Local energies for atoms coupled to cavities on a graph of seven sites and ten bonds

The bonds ⟨ij⟩ are 1–2, 1–3, 1–4, 1–5, 1–6, 2–7, 3–7, 4–7, 5–7, 6–7. N bosonic excitations hop by −Σ t(bᵢ†bⱼ + bⱼ†bᵢ). On sites 2, 3, 4, 5 and 6 a two-level atom holds at most one, at energy δ, and elsewhere a cavity holds any number, at energy 0. Enclose the lowest eigenvalue E₀ for
  (a) N = 3; t = 2; δ = −1
  (b) N = 3; t = 3; δ = −1
  (c) N = 3; t = 3; δ = 4

Bounds are rounded outwards (lower ones down, upper ones up). Percentages come from the rounded numbers as printed.

(a) Use the symmetric wavefunction ψ of the N positions, labelled by the sites' occupations. A hop from a site with n bosons then carries a factor n. No off-diagonal element is positive, so by Perron–Frobenius some ground state is nonnegative and has every symmetry. Up to the site permutations (2 3 4 5 6), (1 7) and (2 3), the amplitudes (with their weights) are ψ₁ on 3000000 (2), ψ₂ on 2100000 (30), ψ₃ on 2000001 (6), ψ₄ on 1110000 (120), ψ₅ on 1100001 (30), ψ₆ on 0111000 (60). The weight w counts the configurations that share an amplitude, times N!/Π nᵢ!. H is symmetric for the squared norm Σ wψ², and ⟨H⟩ = Σ wψ(Hψ)/Σ wψ². On the amplitudes, H acts as
  (Hψ)₁ = −30ψ₂
  (Hψ)₂ = −2ψ₁ − ψ₂ − 2ψ₃ − 16ψ₄
  (Hψ)₃ = −10ψ₂ − 20ψ₅
  (Hψ)₄ = −4ψ₂ − 2ψ₄ − 4ψ₅ − 6ψ₆
  (Hψ)₅ = −4ψ₃ − 16ψ₄ − ψ₅
  (Hψ)₆ = −12ψ₄ − 3ψ₆
The row sums are −30, −21, −30, −16, −21, −15, so E₀ ≥ −30 (Gershgorin).

For any positive ψ, the lowest level is a weighted average of the entry-by-entry ratios Hψ/ψ, as the overlap of ψ with that nonnegative ground state shows. So the least ratio is a lower bound (Barta), while ⟨H⟩ is an upper bound. ψ = (5, 3, 5, 2, 3, 2) gives Hψ = (−90, −55, −90, −40, −55, −30), with ratios of about −18, −18.33, −18, −20, −18.33, −15. The least gives E₀ ≥ −20, and ⟨H⟩ = (−900 − 4950 − 2700 − 9600 − 4950 − 3600)/(50 + 270 + 150 + 480 + 270 + 240) = −1335/73 ≤ −18.2876.

ψ = (16, 10, 16, 7, 10, 6) gives Hψ = (−300, −186, −300, −130, −186, −102), with ratios of about −18.75, −18.6, −18.75, −18.57, −18.6, −17. The least gives E₀ ≥ −75/4 = −18.75, and ⟨H⟩ = (−9600 − 55800 − 28800 − 109200 − 55800 − 36720)/(512 + 3000 + 1536 + 5880 + 3000 + 2160) ≤ −18.3938.

ψ = (87, 53, 87, 36, 53, 28) gives Hψ = (−1590, −977, −1590, −664, −977, −516), with ratios of about −18.28, −18.43, −18.28, −18.44, −18.43, −18.43. The least gives E₀ ≥ −166/9 ≥ −18.4445, and ⟨H⟩ = (−276660 − 1553430 − 829980 − 2868480 − 1553430 − 866880)/(15138 + 84270 + 45414 + 155520 + 84270 + 47040) ≤ −18.4149.

Hence −18.4445 ≤ E₀ ≤ −18.4149, a gap of 0.19% of the trial energy's depth below the best unsymmetrized configuration (at −3). Numerically (uncertified) E₀ ≈ −18.4152, so the lower bound has 99% of the slack.

(b) Now
  (Hψ)₁ = −45ψ₂
  (Hψ)₂ = −3ψ₁ − ψ₂ − 3ψ₃ − 24ψ₄
  (Hψ)₃ = −15ψ₂ − 30ψ₅
  (Hψ)₄ = −6ψ₂ − 2ψ₄ − 6ψ₅ − 9ψ₆
  (Hψ)₅ = −6ψ₃ − 24ψ₄ − ψ₅
  (Hψ)₆ = −18ψ₄ − 3ψ₆
The row sums are −45, −31, −45, −23, −31, −21, so E₀ ≥ −45.

ψ = (5, 3, 5, 2, 3, 2) gives Hψ = (−135, −81, −135, −58, −81, −42), with ratios −27, −27, −27, −29, −27, −21. The least gives E₀ ≥ −29, and ⟨H⟩ = (−1350 − 7290 − 4050 − 13920 − 7290 − 5040)/(50 + 270 + 150 + 480 + 270 + 240) = −1947/73 ≤ −26.6712.

ψ = (10, 6, 10, 4, 6, 3) gives Hψ = (−270, −162, −270, −107, −162, −81), with ratios −27, −27, −27, −26.75, −27, −27. The least gives E₀ ≥ −27, and ⟨H⟩ = (−5400 − 29160 − 16200 − 51360 − 29160 − 14580)/(200 + 1080 + 600 + 1920 + 1080 + 540) = −7293/271 ≤ −26.9114.

Hence −27 ≤ E₀ ≤ −26.9114, a gap of 0.37% of the trial energy's depth below the best unsymmetrized configuration (at −3). Numerically E₀ ≈ −26.9119, so the lower bound has over 99% of the slack.

(c) Now
  (Hψ)₁ = −45ψ₂
  (Hψ)₂ = −3ψ₁ + 4ψ₂ − 3ψ₃ − 24ψ₄
  (Hψ)₃ = −15ψ₂ − 30ψ₅
  (Hψ)₄ = −6ψ₂ + 8ψ₄ − 6ψ₅ − 9ψ₆
  (Hψ)₅ = −6ψ₃ − 24ψ₄ + 4ψ₅
  (Hψ)₆ = −18ψ₄ + 12ψ₆
The row sums are −45, −26, −45, −13, −26, −6, so E₀ ≥ −45.

ψ = (6, 3, 6, 2, 3, 1) gives Hψ = (−135, −72, −135, −29, −72, −24), with ratios −22.5, −24, −22.5, −14.5, −24, −24. The least gives E₀ ≥ −24, and ⟨H⟩ = (−1620 − 6480 − 4860 − 6960 − 6480 − 1440)/(72 + 270 + 216 + 480 + 270 + 60) = −1160/57 ≤ −20.3508.

ψ = (13, 6, 13, 3, 6, 2) gives Hψ = (−270, −126, −270, −66, −126, −30), with ratios of about −20.77, −21, −20.77, −22, −21, −15. The least gives E₀ ≥ −22, and ⟨H⟩ = (−7020 − 22680 − 21060 − 23760 − 22680 − 3600)/(338 + 1080 + 1014 + 1080 + 1080 + 240) = −3150/151 ≤ −20.8609.

ψ = (86, 40, 86, 20, 40, 11) gives Hψ = (−1800, −836, −1800, −419, −836, −228), with ratios of about −20.93, −20.9, −20.93, −20.95, −20.9, −20.73. The least gives E₀ ≥ −20.95, and ⟨H⟩ = (−309600 − 1003200 − 928800 − 1005600 − 1003200 − 150480)/(14792 + 48000 + 44376 + 48000 + 48000 + 7260) ≤ −20.9139.

Hence −20.95 ≤ E₀ ≤ −20.9139, a gap of 0.17% of the trial energy's depth below the best unsymmetrized configuration (at 0). Numerically E₀ ≈ −20.9140, so the lower bound has over 99% of the slack.